Temple and Schur bounds for Cu₅ as a centred tetrahedron

All 5 sites are Cu²⁺ (s = 1/2). H = Σ J Sᵢ·Sⱼ over 10 bonds (model values, cm⁻¹):
J = 70 on 3–5
J = 60 on 1–5, 2–5, 4–5
J = 10 on 1–2, 1–3, 1–4, 2–3, 2–4, 3–4
Bound E(S), the lowest energy of total spin S, and find the ground state's spin.

Bounds are rounded outwards (lower ones down, upper ones up), and the squared elements w and the terms of Schur's sum are rounded up. Errors and differences come from the printed numbers.

With S(…) summing spins, H is H₀ = 10 S₁·S₄ + 10 S(1,4)·S₃ + 10 S(1,3,4)·S₂ + 60 S(1,2,3,4)·S₅ plus V = 10 S₃·S₅. If S(1,4), S(1,3,4) and S(1,2,3,4) have spins a, b and c, H₀ has Kambe's levels ε = −25 c(c+1) + 30 S(S+1) − 37.5. Also 10 S₃·S₅ ≥ −10×(1/2)×(1/2 + 1) = −7.5.

By Weyl, a sector's nth level is at least its nth ε − 7.5; ρ is this bound for n = 2. Its first Kambe state has ⟨H⟩ = η ≥ E, where each bond of V adds J × projection factors × the dot product of the groups it joins. V's squared elements w to other states follow from 6j symbols, and only nonzero ones are listed. Temple gives E ≥ η − Σw/(ρ − η) if η < ρ. The Schur complement gives E ≥ L if L < ρ and Σ w/(ε − 7.5 − L) ≤ η − L.

S = 3/2, 4 multiplets: (a, b, c) = (1, 3/2, 2) at ε = −75, (0, 1/2, 1) at 25, (1, 1/2, 1) at 25, (1, 3/2, 1) at 25.
  η = −75 + 10×(1/4)×(−3/2) = −78.75, and ρ = 17.5.
  To (1, 1/2, 1) at 25: w = 10²×5/24 < 20.834
  To (1, 3/2, 1) at 25: w = 10²×5/192 < 2.6042
  Temple: E ≥ −78.75 − 23.4382/96.25 ≥ −78.994.
  Schur: L = −78.993 works, as 20.834/96.493 + 2.6042/96.493 ≤ 0.21592 + 0.02699 = 0.24291 ≤ 0.243.

S = 1/2, 5 multiplets: (a, b, c) = (0, 1/2, 1) at ε = −65, (1, 1/2, 1) at −65, (1, 3/2, 1) at −65, (0, 1/2, 0) at −15, …
  η = −65 + 10×(1/2)×(−1) = −70. The lowest ε is degenerate, so Weyl's E ≥ −72.5 stands.

Diagonalization certifies −78.9782 ≤ E(3/2) ≤ −78.9781. Errors from that upper end, relative to η − E ≈ −78.75 + 78.9781 = 0.2281, with Schur and Ritz keeping the lowest Kambe states exactly:
  Weyl: ≥ −82.5 (1544%)
  Temple: ≥ −78.994 (7.0%)
  1 state: ≥ −78.993 (6.5%), ≤ −78.75 (100%)
Second-order perturbation theory, −78.75 − 20.834/100 − 2.6042/100 ≈ −78.9844, is too low by 2.8% of η − E.

For other spins Weyl gives E(5/2) ≥ 67.5 from (1, 3/2, 2). So S = 3/2 is lowest, by between −72.5 + 78.9781 = 6.4781 and −70 + 78.9782 = 8.9782 cm⁻¹.